Contact forces on a line: energy bounds for AAAAABB with masses 4 : 1

Particles on a continuous line, at zero total momentum, have H = Σpᵢ²/2mᵢ − Σgᵢⱼ δ(xᵢ − xⱼ), with ħ = 1, masses m_A = 4 and m_B = 1, and couplings g_AA = 2, g_AB = 1 and g_BB = 1. Like particles are bosons. Bound the bottom E of the spectrum of AAAAABB, and test its stability.

Bounds given as decimals are rounded outwards (lower ones down, upper ones up), and decimal values of ε down. Percentages come from the printed numbers.

Pairs. If the kinetic energy is shared out as Σaᵢⱼpᵢⱼ², with pᵢⱼ conjugate to xᵢ − xⱼ, each attractive pair contributes at least −g²/4a. With μ the reduced mass, the naive a = 1/(12μ) drops the pairs' overall motion, and Hall and Post's a = (mᵢ + mⱼ)/(2μΣm) does not. Their optimized version also mixes spectators' momenta into each pᵢⱼ (particles are numbered alphabetically). Percentages are gaps to the best upper bound, relative to its size.
The attractive pairs AA, AB and BB get a = (1/24, 5/48, 1/6) and E ≥ 10 × (−24) + 10 × (−12/5) − 3/2 = −531/2 (166%), or a = (1/11, 25/176, 1/11) and E ≥ 10 × (−11) + 10 × (−44/25) − 11/4 = −2607/20 (31%). With p₁₂ = (p₁ − p₂)/2, p₁₆ = (p₁ − p₆)/2 + (13/32)(p₂ + p₃ + p₄ + p₅) + (35/96)p₇ and p₆₇ = (p₆ − p₇)/2, the shares can be a = (0.098407, 0.11327, 0.15322), rounded down, and E ≥ −125.33 (25%).

Orderings. Cut space into the orderings of the particles, and split each contact's g into shares y and y′ for the two orderings that meet there. In one ordering, give the particles numbers u that step up by y from left to right. Completing the squares |∂ᵢΨ + 2mᵢuᵢΨ|², with Σmu shifted to 0, absorbs those shares and leaves the energy ε = −2[Σmu² − (Σmu)²/Σm], so E ≥ min ε. One choice is y = g/2. Another is Barta's, 2mᵢuᵢ = −∂ᵢ ln ψ for ψ = exp(−Σκᵢⱼ|xᵢ − xⱼ|) with κ = μg, and then ε is ψ's local energy. Mirror images are counted together.
Here κ = 4 (AA), 4/5 (AB) and 1/2 (BB).
ordering | ε for y = g/2 | 2mu from ψ | its ε
AAAAABB | −431/4 | −88/5, −48/5, −8/5, 32/5, 72/5, 7/2, 9/2 | −1957/20
AAAABAB | −1051/11 | −88/5, −48/5, −8/5, 32/5, 19/10, 16, 9/2 | −99.61
AAAABBA | −431/4 | −88/5, −48/5, −8/5, 32/5, 19/10, 29/10, 88/5 | −100.41
AAABAAB | −1014/11 | −88/5, −48/5, −8/5, 3/10, 8, 16, 9/2 | −100.73
AAABABA | −931/11 | −88/5, −48/5, −8/5, 3/10, 8, 29/10, 88/5 | −101.53
AAABBAA | −431/4 | −88/5, −48/5, −8/5, 3/10, 13/10, 48/5, 88/5 | −101.69
AABAAAB | −1019/11 | −88/5, −48/5, −13/10, 0, 8, 16, 9/2 | −101.21
AABAABA | −934/11 | −88/5, −48/5, −13/10, 0, 8, 29/10, 88/5 | −102.01
AABABAA | −81 | −88/5, −48/5, −13/10, 0, 13/10, 48/5, 88/5 | −102.17
ABAAAAB | −1066/11 | −88/5, −29/10, −8, 0, 8, 16, 9/2 | −2021/20
ABAAABA | −89 | −88/5, −29/10, −8, 0, 8, 29/10, 88/5 | −2037/20
BAAAAAB | −105 | −9/2, −16, −8, 0, 8, 16, 9/2 | −401/4
Halving is limited by AAAAABB, where u = (0, 1, 2, 3, 4, 9/2, 5) and E ≥ −2[661/4 − (99/2)²/22] = −431/4 (7.9%). Barta's choice is limited by AABABAA, and gives E ≥ −102.17 (2.3%).

Best shares. Maximizing min ε, with y + y′ ≥ g at each contact, is a convex problem, whose solution is rounded here. The last column compares its multipliers with the orderings' probabilities in the best one-term trial state shown below, each rounded so that they add up to 1.
ordering | y | ε | probability
AAAAABB | 1, 1, 1, 1, 0.074, 0.5 | −99.89 | 0.260 / 0.276
AAAABAB | 1, 1, 1, 0.254, 0.926, 0.325 | −99.90 | 0.107 / 0.108
AAAABBA | 1, 1, 1, 0.197, 0.5, 0.675 | −99.90 | 0.028 / 0.027
AAABAAB | 1, 1, 0.429, 0.746, 1, 0.306 | −99.89 | 0.086 / 0.085
AAABABA | 1, 1, 0.376, 0.803, 0.487, 0.694 | −99.91 | 0.023 / 0.022
AAABBAA | 1, 1, 0.353, 0.5, 0.513, 1 | −99.87 | 0.017 / 0.016
AABAAAB | 1, 0.602, 0.571, 1, 1, 0.292 | −99.94 | 0.087 / 0.086
AABAABA | 1, 0.551, 0.624, 1, 0.468, 0.708 | −99.86 | 0.023 / 0.022
AABABAA | 1, 0.532, 0.647, 0.647, 0.532, 1 | −99.89 | 0.009 / 0.008
ABAAAAB | 0.77, 0.398, 1, 1, 1, 0.276 | −99.87 | 0.117 / 0.114
ABAAABA | 0.724, 0.449, 1, 1, 0.449, 0.724 | −99.95 | 0.015 / 0.014
BAAAAAB | 0.23, 1, 1, 1, 1, 0.23 | −99.90 | 0.228 / 0.222
So E ≥ −99.95, and with six decimals in y, E ≥ −99.891 (0.012%, 0.1 s).

Upper bounds. The state exp(−Σ c × gap between neighbours) is continuous if each rate c depends only on the two groups that the gap separates, and an ordering then has weight Π1/c, as does its mirror image.
Barta's ψ has c = 88/5 (A|AAAABB), 9/2 (B|AAAAAB), 136/5 (AA|AAABB), 41/2 (AB|AAAAB), 8 (BB|AAAAA), 144/5 (AAA|AABB), 57/2 (AAB|AAAB) and 112/5 (ABB|AAAA), and the weighted mean of its unrounded ε gives E ≤ −99.86. A sum of six such terms gives −99.879 (0.4 s).

Result. The same method bounds the fragments, whose energies are the break-up thresholds. For the whole cluster, −99.891 ≤ E ≤ −99.879. The thresholds obey E(AAAAAB) ≥ −88.864, E(AAAAA) + E(BB) ≥ −80.250, E(AAAABB) ≥ −53.207 and E(AAAAB) + E(AB) ≥ −46.119, and the rest are no lower than the last, so AAAAABB is stable by at least 11.